A self-gravitating Bose mixture of 10 + 3 particles with masses 1 and 3

In the 3D continuum (ħ = 1), 10 bosons A of mass 1 and 3 bosons B of mass 3 attract through −g/r, with g = 1 for AA, 9 for BB and 3 for AB. Bound the lowest energy E at zero total momentum.

Final and intermediate bounds are rounded outwards (lower ones down, upper ones up). Gaps come from the printed bounds.

1. Sharing the kinetic energy. Give like pairs k = (pᵢ − pⱼ)/2, and unlike ones, with i in A, k = xpᵢ − ypⱼ, where x + y = 1. Each k is conjugate to its pair's separation, so if the kinetic energy is Σ ak², H is a sum of hydrogen atoms, each at least −g²/(4a). Let S and S′ be each species' sum of p², and ±Q its total momentum. Then Σ k² is (10S − Q²)/4 over AA, (3S′ − Q²)/4 over BB, and 3x²S + 10y²S′ + 2xyQ² over AB. Matching the kinetic energy fixes the three a. The best x below comes from a scan.
x = 3/4: (2/19)(10S − Q²)/4 + (2/19)(3S′ − Q²)/4 + (8/57)(27S/16 + 5S′/8 + 3Q²/8) = S/2 + S′/6,
so E ≥ −(45·1²/(2/19) + 3·9²/(2/19) + 30·3²/(8/57))/4 = −18639/16 ≥ −1165.
x = 0.82: (2686/45369)(10S − Q²)/4 + (6662/45369)(3S′ − Q²)/4 + (23750/136107)(2.0172S + 0.324S′ + 0.2952Q²) = S/2 + S′/6,
so E ≥ −(45·1²/(2686/45369) + 3·9²/(6662/45369) + 30·3²/(23750/136107))/4 ≥ −991.

2. Local energy. For ψ > 0, E is at least the least Hψ/ψ (Barta). Take a product of e^(−cr) over pairs, with c = μg and μ the reduced mass. Every 1/r cancels, each pair leaves −c²/(2μ), and each angle leaves −w cos θ, with w the product of the corner's two c over its mass. Maximize each triangle's three angles together. With unit vectors eᵢ along the opposite sides, taken round the triangle, Σ wᵢ cos θᵢ = w₁w₂w₃(Σ 1/wᵢ² − |Σ eᵢ/wᵢ|²)/2. Drop the square, unless one 1/w outweighs the other two: then the maximum is on a line, the two larger w less the smallest. Here c = 1/2 for AA, 27/2 for BB and 9/4 for AB, and the pairs leave −45·(1/4) − 3·(243/4) − 30·(27/8) = −1179/4.
120 triangles AAA: w = 1/4, 1/4, 1/4 give at most 3·(1/4)/2 = 0.375
135 triangles AAB: w = 9/8, 9/8, 27/16 give at most ((27/16)·(9/8)/(9/8) + (27/16)·(9/8)/(9/8) + (9/8)·(9/8)/(27/16))/2 ≤ 2.063
30 triangles ABB: w = 81/16, 81/8, 81/8 give at most 81/8 + 81/8 − 81/16 ≤ 15.19
One triangle BBB: w = 243/4, 243/4, 243/4 give at most 3·(243/4)/2 ≤ 91.13
So E ≥ −1179/4 − 120·0.375 − 135·2.063 − 30·15.19 − 91.13 ≥ −1166.

3. Product states. Any state bounds E from above, by −V²/(4T) after the best dilation, where V is its attraction and T its kinetic energy less the centre of mass's. N particles of mass m add N(1/m − 1/19)⟨p²⟩/2 to T. Clouds from e^(−ar) and e^(−br) have ⟨1/r₁₂⟩ = ab(a² + 3ab + b²)/(a + b)³, which is 5a/8 at a = b. For e^(−ar²/2) and e^(−br²/2) it's 2√(ab/(π(a + b))). T is 90/19 of an A's ⟨p²⟩ plus 8/19 of a B's.
With A in e^(−4r) and B in e^(−11r), T = (90/19)·16 + (8/19)·121 = 2408/19 and V = 45·5·4/8 + 27·5·11/8 + 90·4·11·(4² + 3·4·11 + 11²)/15³ ≥ 613.75. So E ≤ −613.75²/(4·(2408/19)) ≤ −743.
With A in e^(−r²) and B in e^(−13r²/2), T = 1.5·((90/19)·2 + (8/19)·13) = 426/19 and V = (2/√π)(45·√1 + 27·√(13/2) + 90·√(26/15)) ≥ 262.15. So E ≤ −262.15²/(4·(426/19)) ≤ −766.

Result: −991 ≤ E ≤ −766. Relative to the trial state's total binding, 766, the gaps are 52.1% (shared kinetic energy at x = 3/4), 29.4% (shared kinetic energy at x = 0.82) and 52.2% (local energy). Alone, each species' energy is at least −N²(N − 1)mg²/16 (Hall–Post), or −225/4 − 2187/8 in all, so mixing gains at least 436.

Second case. 10 bosons A of mass 1 and 3 bosons B of mass 3 attract through −g/r, with g = 1 for AA, 1 for BB and 1 for AB.

1. Sharing the kinetic energy.
x = 3/4: (2/19)(10S − Q²)/4 + (2/19)(3S′ − Q²)/4 + (8/57)(27S/16 + 5S′/8 + 3Q²/8) = S/2 + S′/6,
so E ≥ −(45·1²/(2/19) + 3·1²/(2/19) + 30·1²/(8/57))/4 = −2679/16 ≥ −167.5.
x = 0.7: (334/2601)(10S − Q²)/4 + (22/289)(3S′ − Q²)/4 + (950/7803)(1.47S + 0.9S′ + 0.42Q²) = S/2 + S′/6,
so E ≥ −(45·1²/(334/2601) + 3·1²/(22/289) + 30·1²/(950/7803))/4 ≥ −159.1.

2. Local energy. Here c = 1/2 for AA, 3/2 for BB and 3/4 for AB, and the pairs leave −45·(1/4) − 3·(3/4) − 30·(3/8) = −99/4.
120 triangles AAA: w = 1/4, 1/4, 1/4 give at most 3·(1/4)/2 = 0.375
135 triangles AAB: w = 3/8, 3/8, 3/16 give at most 3/8 + 3/8 − 3/16 = 0.5625
30 triangles ABB: w = 9/16, 3/8, 3/8 give at most ((9/16)·(3/8)/(3/8) + (9/16)·(3/8)/(3/8) + (3/8)·(3/8)/(9/16))/2 = 0.6875
One triangle BBB: w = 3/4, 3/4, 3/4 give at most 3·(3/4)/2 = 1.125
So E ≥ −99/4 − 120·0.375 − 135·0.5625 − 30·0.6875 − 1.125 = −2679/16 ≥ −167.5.

3. Product states. T is 90/19 of an A's ⟨p²⟩ plus 8/19 of a B's.
With A in e^(−3r) and B in e^(−5r), T = (90/19)·9 + (8/19)·25 = 1010/19 and V = 45·5·3/8 + 3·5·5/8 + 30·3·5·(3² + 3·3·5 + 5²)/8³ ≥ 163.18. So E ≤ −163.18²/(4·(1010/19)) ≤ −125.2.
With A in e^(−r²) and B in e^(−5r²/2), T = 1.5·((90/19)·2 + (8/19)·5) = 330/19 and V = (2/√π)(45·√1 + 3·√(5/2) + 30·√(10/7)) ≥ 96.589. So E ≤ −96.589²/(4·(330/19)) ≤ −134.2.

Result: −159.1 ≤ E ≤ −134.2. Relative to the trial state's total binding, 134.2, the gaps are 24.8% (shared kinetic energy at x = 3/4), 18.6% (shared kinetic energy at x = 0.7) and 24.8% (local energy). Alone, each species' energy is at least −N²(N − 1)mg²/16 (Hall–Post), or −225/4 − 27/8 in all, so mixing gains at least 74.5.

Third case. 10 bosons A of mass 1 and 3 bosons B of mass 3 attract through −g/r, with g = 2 for AA, 1 for BB and 1 for AB.

1. Sharing the kinetic energy.
x = 3/4: (2/19)(10S − Q²)/4 + (2/19)(3S′ − Q²)/4 + (8/57)(27S/16 + 5S′/8 + 3Q²/8) = S/2 + S′/6,
so E ≥ −(45·2²/(2/19) + 3·1²/(2/19) + 30·1²/(8/57))/4 = −7809/16 ≥ −488.1.
x = 5/8: (62/405)(10S − Q²)/4 + (14/405)(3S′ − Q²)/4 + (608/6075)(75S/64 + 45S′/32 + 15Q²/32) = S/2 + S′/6,
so E ≥ −(45·2²/(62/405) + 3·1²/(14/405) + 30·1²/(608/6075))/4 ≥ −390.6.

2. Local energy. Here c = 1 for AA, 3/2 for BB and 3/4 for AB, and the pairs leave −45 − 3·(3/4) − 30·(3/8) = −117/2.
120 triangles AAA: w = 1, 1, 1 give at most 3·1/2 = 1.5
135 triangles AAB: w = 3/4, 3/4, 3/16 give at most 3/4 + 3/4 − 3/16 ≤ 1.313
30 triangles ABB: w = 9/16, 3/8, 3/8 give at most ((9/16)·(3/8)/(3/8) + (9/16)·(3/8)/(3/8) + (3/8)·(3/8)/(9/16))/2 = 0.6875
One triangle BBB: w = 3/4, 3/4, 3/4 give at most 3·(3/4)/2 = 1.125
So E ≥ −117/2 − 120·1.5 − 135·1.313 − 30·0.6875 − 1.125 ≥ −437.6.

3. Product states. T is 90/19 of an A's ⟨p²⟩ plus 8/19 of a B's.
With A in e^(−3r) and B in e^(−4r), T = (90/19)·9 + (8/19)·16 = 938/19 and V = 90·5·3/8 + 3·5·4/8 + 30·3·4·(3² + 3·3·4 + 4²)/7³ ≥ 240.27. So E ≤ −240.27²/(4·(938/19)) ≤ −292.3.
With A in e^(−3r²/2) and B in e^(−5r²/2), T = 1.5·((90/19)·3 + (8/19)·5) = 465/19 and V = (2/√π)(90·√(3/2) + 3·√(5/2) + 30·√(15/8)) ≥ 176.08. So E ≤ −176.08²/(4·(465/19)) ≤ −316.7.

Result: −390.6 ≤ E ≤ −316.7. Relative to the trial state's total binding, 316.7, the gaps are 54.1% (shared kinetic energy at x = 3/4), 23.3% (shared kinetic energy at x = 5/8) and 38.2% (local energy). Alone, each species' energy is at least −N²(N − 1)mg²/16 (Hall–Post), or −225 − 27/8 in all, so mixing gains at least 88.3.